Diffusion coefficient of an exclusion process whose hops depend on four neighbours

Each site of an infinite chain is empty (0) or holds a particle (1). Strings of adjacent sites change at these rates:
001000 ⇌ 000100: 1 both ways
001010 ⇌ 000110: 3 both ways
001011 ⇌ 000111: 1 both ways
011000 ⇌ 010100: 3 both ways
011001 ⇌ 010101: 1 both ways
011010 ⇌ 010110: 2 both ways
011011 ⇌ 010111: 1 both ways
101001 ⇌ 100101: 1 both ways
101010 ⇌ 100110: 1 both ways
101011 ⇌ 100111: 1 both ways
111000 ⇌ 110100: 1 both ways
111001 ⇌ 110101: 1 both ways
111010 ⇌ 110110: 1 both ways
111011 ⇌ 110111: 2 both ways
In equilibrium the sites are independent, and 0, 1 have probabilities 1/4, 3/4. Particles are conserved, so there is no gap: if nothing else is conserved, hydrodynamics predicts that a wave of small wave number k relaxes at the rate Dk². Bound the Green–Kubo coefficient D.

Bounds are rounded outwards (lower ones down, upper ones up). Percentages come from the printed bounds, and the one after “at least” is rounded down.

The density is 3/4, and the particle number's variance per site is χ = 3/16. By the Varadhan–Spohn formula, Dχ is the infimum of ΣPc(d + δG)². The sum is over the forward moves, of probability P, rate c and particle displacement d, and δG is the change in any weighted count G of local patterns. G = 0 gives Dχ ≤ (3/4096) + (9/4096)(3) + (27/4096) + (9/4096)(3) + (27/4096) + (27/4096)(2) + (81/4096) + (27/4096) + (27/4096) + (81/4096) + (27/4096) + (81/4096) + (81/4096) + (243/4096)(2) = 33/128, so D ≤ 11/8.

Upper bounds. Let N count a pattern, with * for any site. Scaling one count optimally removes b²/A, where b = ΣPc·d·δG and A = ΣPc·δG². For G = N(1**11) − N(11**1), the flux Pc, in units of 1/1048576, splits by (d, δG) as (1, −2): 729, (1, −1): 28188, (1, 0): 205590, (1, 1): 35100, (1, 2): 729. The distinct gains from a pattern of up to 5 sites that contains no 0, alone or less its mirror image:
G | b | A | D ≤
N(1*11) | −27/8192 | 0.09146 | 1.375
N(1**11) | 27/8192 | 351/2048 | 1.375
N(1*111) | 81/32768 | 0.09826 | 1.375
N(1*11) − N(11*1) | −27/4096 | 0.07333 | 1.372
N(1**11) − N(11**1) | 27/4096 | 135/2048 | 1.372
N(1*111) − N(111*1) | 81/16384 | 0.06721 | 1.374
Together, N(1**11) − N(11**1), N(1*11) − N(11*1) and N(1*111) − N(111*1) have A = [[135/2048,−0.02101,0.03615], [−0.02101,0.07333,0.03708], [0.03615,0.03708,0.06721]] and b = (27/4096, −27/4096, 81/16384). The weights −A⁻¹b = (0.223, 0.349, −0.386) remove b·A⁻¹b, and give D ≤ 1.361.

Lower bounds. Take other reversible rates a, of either sign, on the same moves, such that forward minus backward rates in a window equal h(window less its last site) − h(window less its first). Then ΣPa·δG = 0 for every G, and Cauchy–Schwarz gives Dχ ≥ (ΣPad)²/Σ(Pa²/c).
With each rule padded to 6 sites, take a = −3 for 001000→000100, 3 for 001010→000110, 5 for 001011→000111, 3 for 011000→010100, 6 for 011001→010101, 8 for 011010→010110, 10 for 011011→010111, 3 for 101001→100101, 6 for 101010→100110, 8 for 101011→100111, 5 for 111000→110100, 8 for 111001→110101, 10 for 111010→110110, 12 for 111011→110111. Then h = −3[**1**] + 3[**1*1] + 6[**11*] − [**111] − 3[*1**1] − 3[*1*1*] + [*1*11] + 6[*11**] − [*111*] − 3[1**1*] + 3[1*1**] + [11*1*] − [111**], where brackets test a pattern. So Dχ ≥ (423/256)²/(24273/2048), and D ≥ 1.228.

Optimizing over all patterns, or all such rates, within a window:
sites | independent choices of a | D ≥ | D ≤ | seconds
2 | – | – | 1.375 | <0.01
3 | – | – | 1.375 | <0.01
4 | – | – | 1.372 | <0.01
5 | – | – | 1.361 | 0.01
6 | 3 | 1.228 | 1.328 | 0.04
7 | – | – | 1.324 | 0.1
8 | 6 | 1.248 | 1.322 | 0.8
10 | 21 | 1.298 | – | 1

So 1.298 ≤ D ≤ 1.322, a width of 1.8% of the upper bound. The uncorrelated estimate G = 0 is too high by at least 4.0%. With the same rates at other densities (a on 8 sites, G on 7):
density | bound from G = 0 | D ≥ | D ≤
1/4 | 1.250 | 1.024 | 1.184
1/2 | 1.250 | 0.9346 | 1.155
9/10 | 1.666 | 1.638 | 1.653
27/28 | 1.866 | 1.861 | 1.864